Grand potential of free fermions on the stacked checkerboard lattice at T = 1/2

The infinite stacked checkerboard lattice has sites A and B in each cell (r₁,r₂,r₃). The bonds are A–A(1,0,0), A–A(0,0,1), A–B, A–B(1,0,0), A–B(0,−1,0), A–B(1,−1,0), B–B(0,1,0), B–B(0,0,1) and their translates, where a bare letter means cell 0. Spinless fermions hop with the one-particle matrix h, whose elements are −1 on every bond, with site energies 1 on A and −1 on B measured from the chemical potential. With Boltzmann's constant 1, bound W = −T ln 2 − Ω, where Ω is the grand potential per site.

Bounds are rounded outwards (lower ones down, upper ones up), and the gaps between them come from the printed numbers.

Over h's eigenvalues ε, Ω = ⟨ε⟩/2 − T⟨ln 2cosh(ε/2T)⟩. So W is the mean of g(x) = (1/2) ln cosh(√x) over the spectrum of x = h². As a sum of T ln(1 + x/ν²) over Matsubara frequencies ν, g has derivatives of alternating sign. The largest absolute row sum of h is 9, so x ≤ 81.

Summing the squares in a row of hᵏ gives the diagonal of h²ᵏ.
At A, h²: 9×1² = 9; h⁴: 9² + 20×2² + 16×1² = 177; h⁶: 2×24² + 4×21² + 2×20² + 18×6² + 5×5² + 4×4² + 42×3² + 10×2² + 18×1² = 4989.
At B, h²: 9×1² = 9; h⁴: 9² + 2×4² + 20×2² + 16×1² = 209; h⁶: 29² + 4×24² + 4×21² + 4×12² + 2×10² + 6×7² + 16×6² + 4×4² + 42×3² + 10×2² + 16×1² = 7053.

For k = 0, 1, …, the moments mₖ = ⟨xᵏ⟩ begin 1, 9, 193, 6021, 236689, 10714309, 528063925, 27450025269. The means of (81 − x)xᵏ begin 72, 536, 9612, 251012, 8457500, 339795104.

A Gauss, Radau or Lobatto rule replaces the spectrum by a few weighted nodes with the same moments up to order K, fixing none, one or both ends of x's range as nodes. The others are the roots of a polynomial that is orthogonal under the weight which vanishes at those ends. The rule integrates a Hermite interpolant of g, whose remainder has one sign, so rules with a node at 0 give lower bounds and the others upper bounds.
K = 1: Lobatto gives (8/9) g(0) + (1/9) g(81), so W ≥ 0.461.
   Gauss gives g(9), so W ≤ 1.155.
K = 2: Radau gives (112/193) g(0) + (81/193) g(193/9), so W ≥ 0.826.
   Radau gives (324/331) g(67/9) + (7/331) g(81) ≈ 0.99821 + 0.08784, so W ≤ 1.087.
K = 3: Lobatto gives 0.5199 g(0) + 0.473928 g(2403/134) + 0.006187 g(81) ≈ 0 + 0.83927 + 0.02570, so W ≥ 0.864.
   Gauss, from the roots of 4x² − 153x + 605, gives 0.8456 g(4.479) + 0.1544 g(33.77) ≈ 0.608 + 0.395, so W ≤ 1.003.
K = 4: Radau, from the roots of 4235x² − 242037x + 2357134, gives 0.4226 g(0) + 0.5212 g(12.45) + 0.05615 g(44.70) ≈ 0 + 0.739 + 0.168, so W ≥ 0.907.
   Radau, from the roots of 25298x² − 807552x + 2634493, gives 0.7888 g(3.689) + 0.20880 g(28.233) + 0.002413 g(81) ≈ 0.4925 + 0.4824 + 0.0100, so W ≤ 0.985.
K = 5: Lobatto, from the roots of x² − 50.306x + 433.82, gives 0.3951 g(0) + 0.5242 g(11.05) + 0.07981 g(39.25) + 0.0009147 g(81) ≈ 0 + 0.690 + 0.222 + 0.004, so W ≥ 0.916.
   Gauss, from the roots of 249039x³ − 18001417x² + 282754044x − 569976734, gives 0.6585 g(2.358) + 0.31225 g(19.091) + 0.02923 g(50.83) ≈ 0.2923 + 0.5740 + 0.0941, so W ≤ 0.961.

Gaps are relative to the last row's midpoint, W ≈ 0.941, and some odd K are skipped.
K | W ≥ | W ≤ | gap/W
6 | 0.929 | 0.956 | 2.9%
7 | 0.932 | 0.949 | 1.8%
8 | 0.9369 | 0.9468 | 1.1%
10 | 0.9396 | 0.9435 | 0.41%
12 | 0.9407 | 0.9423 | 0.17%
14 | 0.94111 | 0.94174 | 0.067%
These rules and 14 exact moments took 0.3 s. The high-temperature series begins 9/4 − 193/24 + 669/10 − 4023713/5040 ≈ −737.2, with growing terms. At K = 8, knowing only x ≤ 162 gives W ≤ 0.9477, and having no ceiling W ≤ 0.9485, which multiply the gap by 1.1 and 1.2.

Now reverse the hopping's sign on the A–A(1,0,0) bonds.
h²: 9×1² = 9; h⁴: 9² + 2×4² + 16×2² + 16×1² = 193; h⁶: 2×24² + 5×21² + 2×20² + 4×12² + 2×7² + 4×6² + 8×4² + 46×3² + 8×2² + 16×1² = 5565.
The moments become 1, 9, 193, 5565, 184753, 6651549, …, first differing at m₃. With the same K for both models, it takes K = 10 to prove that this raises Ω, by W ≤ 0.9380 against the old bound, W ≥ 0.9396.